The saturation field of a spin-½ Heisenberg strip with two sites, one square and four pentagons per cell

Each cell n ∈ ℤ has spins aₙ and bₙ of length ½ (ħ = 1), and

H = H₀ − h Sᶻ_total, with H₀ = Σₙ [aₙ·aₙ₊₁ + aₙ·bₙ₊₁ + bₙ·aₙ₊₂ + bₙ·bₙ₊₂].

Bracket h_sat, the least h at which the polarized state is a ground state.

Upper bounds are rounded up.

The polarized state has ⟨H₀⟩ = 1 per cell. A magnon (one spin lowered by a step) of momentum k costs an eigenvalue of h + T, where the Hermitian matrix T has

T_aa = −2 + cos k, T_bb = −2 + cos 2k, T_ab = 0.5 (e^(ik) + e^(−2ik)).

With u = cos k, det(h + T) = h² + 2u²h + uh − 5h − 4u² − 1.5u + 5.5. This is h(h − 2) at k = 0 and (h − 3)(h − 1) at k = π. Over all k, the largest root in h occurs at k ≈ 0.607π. Below it a magnon lowers the energy, so h_sat ≥ h₁ ≈ 3.54314.

For each spin let ν = ½ − Sᶻ and β = S⁺. Then, summing the quadratic form over sites, H = const + β†(h + T)β + V, with

V = Σₙ [ν(aₙ)ν(aₙ₊₁) + ν(aₙ)ν(bₙ₊₁) + ν(bₙ)ν(aₙ₊₂) + ν(bₙ)ν(bₙ₊₂)].

Every part is nonnegative at h₁, so h_sat = h₁ exactly.

For comparison, H is the sum of the translates of

K = a₂·a₃ + a₂·b₃ + b₁·a₃ + b₁·b₃ − h[(1/2) (aᶻ₂ + aᶻ₃) + (1/3) (bᶻ₁ + bᶻ₂ + bᶻ₃)],

whose polarized state lies below all its states with 1, 2, 3 and 4 magnons beyond h ≈ 5.1861, 3.639, 2.585 and 1.270 respectively (no larger number needs more than the highest of these), so h_sat ≤ 5.187. Adding to K the best terms that cancel between translates gives 3.54315.

With coupling g on bₙ·bₙ₊₂, the cluster a₁…a₄ confirms each h₁ as h_sat to 0.00001:

g | h₁ | reached at
−1 | 3.0619 | k ≈ 0.843π
0.25 | 3.1554 | k ≈ 0.755π
0.5 | 3.2159 | k ≈ 0.716π
1.5 | 4.2718 | k ≈ 0.543π
2 | 5.1751 | k ≈ 0.521π
3 | 7.1021 | k ≈ 0.508π